Weighted Anderson clusters for the spin-(1, ½, 1) Heisenberg double comb

Each cell n ∈ ℤ has spins aₙ, bₙ and cₙ of lengths 1, ½ and 1 (ħ = 1), and

H = Σₙ [bₙ·bₙ₊₁ − 0.5 (aₙ·bₙ + bₙ·cₙ)].

Bound the ground-state energy per cell, e, by sharing each coupling among its copies in a finite cluster, equally and then optimally.

Gaps and percentage ranges come from the printed, rounded bounds, and the ranges are rounded outwards (lower ends down, upper ends up).

If the translates of K add up to H, then e is at least K's lowest level. All bounds are verified and rounded outwards. On the consecutive sites b₁, c₁, a₂, b₂ (written b₁…b₂), equal shares give

K = b₁·b₂ − (1/2) (a₂·b₂ + b₁·c₁).

For total spin 0, with b₁ + c₁ of length ½ or 3/2, the matrix is [[11/12, √2/3], [√2/3, −11/12]]. The sectors of K begin at −√17/4 ≈ −1.031 for total spin 0 (2 multiplets), −0.989 for 1 (4), −0.890 for 2 (3) and −0.25 for 3 (1). So e ≥ −1.031.

On b₁…b₃, equal shares give

K = (1/2) (b₁·b₂ + b₂·b₃) − (1/4) (a₂·b₂ + a₃·b₃ + b₁·c₁ + b₂·c₂).

The lowest sectors of K begin at −0.9011 for total spin ½ (30 multiplets), −0.881 for 3/2 (42), −0.845 for 5/2 (34) and −0.787 for 7/2 (18). So e ≥ −0.902.

The lowest multiplet has ⟨a₂·b₂⟩ = 0.450 and ⟨a₃·b₃⟩ = 0.465; ⟨b₁·c₁⟩ = 0.465 and ⟨b₂·c₂⟩ = 0.450. To first order, moving part of a negative coupling to a copy with a lower mean raises the level. Optimizing and rounding gives

K = 0.5 b₁·b₂ + 0.5 b₂·b₃ − 0.4 a₂·b₂ − 0.1 a₃·b₃ − 0.1 b₁·c₁ − 0.4 b₂·c₂.

The lowest sectors of K begin at −0.899 for total spin ½, −0.883 for 3/2, −0.853 for 5/2 and −0.805 for 7/2. So e ≥ −0.899.

Matrix-product states of bond dimension χ give e ≤ −0.830 (χ = 2), −0.836 (χ = 4), −0.840 (χ = 8), −0.841 (χ = 16) and −0.842 (χ = 48). For 9 of the 16 clusters tried, picked by their results, the table has the lower bound with equal shares, that level's total spin, and the bound with optimized shares. A gap is the distance to −0.842 as a fraction of |e| ≈ 0.842.

cluster | spins | states | equal shares | total spin | gap | optimized | gap | time
b₁…b₂ | 4 | 36 | −1.031 | 0 | 22% | −1.031 | 22% | 0.01 s
a₁…b₂ | 5 | 108 | −1.003 | 1 | 19% | −1 | 19% | 0.03 s
a₁…c₂ | 6 | 324 | −1 | 0 | 19% | −1 | 19% | 0.01 s
b₁…b₃ | 7 | 648 | −0.902 | ½ | 7.1% | −0.899 | 6.8% | 0.04 s
a₁…b₃ | 8 | 1944 | −0.896 | 3/2 | 6.4% | −0.893 | 6.1% | 0.2 s
b₁…c₃ | 8 | 1944 | −0.896 | 3/2 | 6.4% | −0.893 | 6.1% | 0.2 s
c₁…a₄ | 8 | 2916 | −1.00001 | degenerate | 19% | −1.00001 | 19% | 0.03 s
a₁…c₃ | 9 | 5832 | −0.892 | 5/2 | 5.9% | −0.888 | 5.5% | 0.2 s
b₁…b₄ | 10 | 11664 | −0.886 | 0 | 5.2% | −0.873 | 3.7% | 0.8 s

So −0.873 ≤ e ≤ −0.842. The lower bound comes from the row b₁…b₄, whose shares are listed below. The cluster c₁…a₄, which cuts b₁·b₂, b₁·c₁ on the left and b₃·b₄, a₄·b₄ on the right, leaves an optimized gap of 0.15801, which is 3.1 times the 0.051 of a₁…b₃, which cuts b₀·b₁ on the left and b₃·b₄, b₃·c₃ on the right. On a₁…b₃ optimizing gains 0.003. With the rest kept equal, reweighting bₙ·bₙ₊₁ alone recovers 32% of the unrounded gain; aₙ·bₙ and bₙ·cₙ alone, 94% (separate gains need not add up).

On b₁…b₄, the rounded shares below, listed from left to right, prove e ≥ −0.873. At the optimum, some state of the lowest level gives all copies of a term one mean. The means are uncertified.

term | copies' means at equal shares | new shares | common mean at the optimum | trial state
bₙ·bₙ₊₁ | −0.48, −0.33, −0.48 | 0.26, 0.48, 0.26 | −0.409 | −0.377
aₙ·bₙ | 0.45, 0.45, 0.46 | −0.23, −0.22, −0.05 | 0.464 | 0.465
bₙ·cₙ | 0.46, 0.45, 0.45 | −0.05, −0.22, −0.23 | 0.464 | 0.465

The classical energy is −0.75, so fluctuations deepen it by 12.2 to 16.4%. Linear spin-wave theory gives −0.8302, above [−0.873, −0.842].

With coupling J on aₙ·bₙ and bₙ·cₙ, the cluster b₁…b₃ has these rounded best shares. The upper bounds use χ ≤ 16.

J | equal-share bound | shares of bₙ·bₙ₊₁ | aₙ·bₙ | bₙ·cₙ | e ≥ | e ≤
−0.25 | −0.682 | 0.5, 0.5 | −0.22, −0.03 | −0.02, −0.23 | −0.678 | −0.617
−0.75 | −1.135 | 0.5, 0.5 | −0.5625, −0.1875 | −0.1875, −0.5625 | −1.134 | −1.078
−1 | −1.375 | 0.5, 0.5 | −0.75, −0.25 | −0.25, −0.75 | −1.374 | −1.320
−1.5 | −1.864 | 0.5, 0.5 | −1, −0.5 | −0.5, −1 | −1.863 | −1.810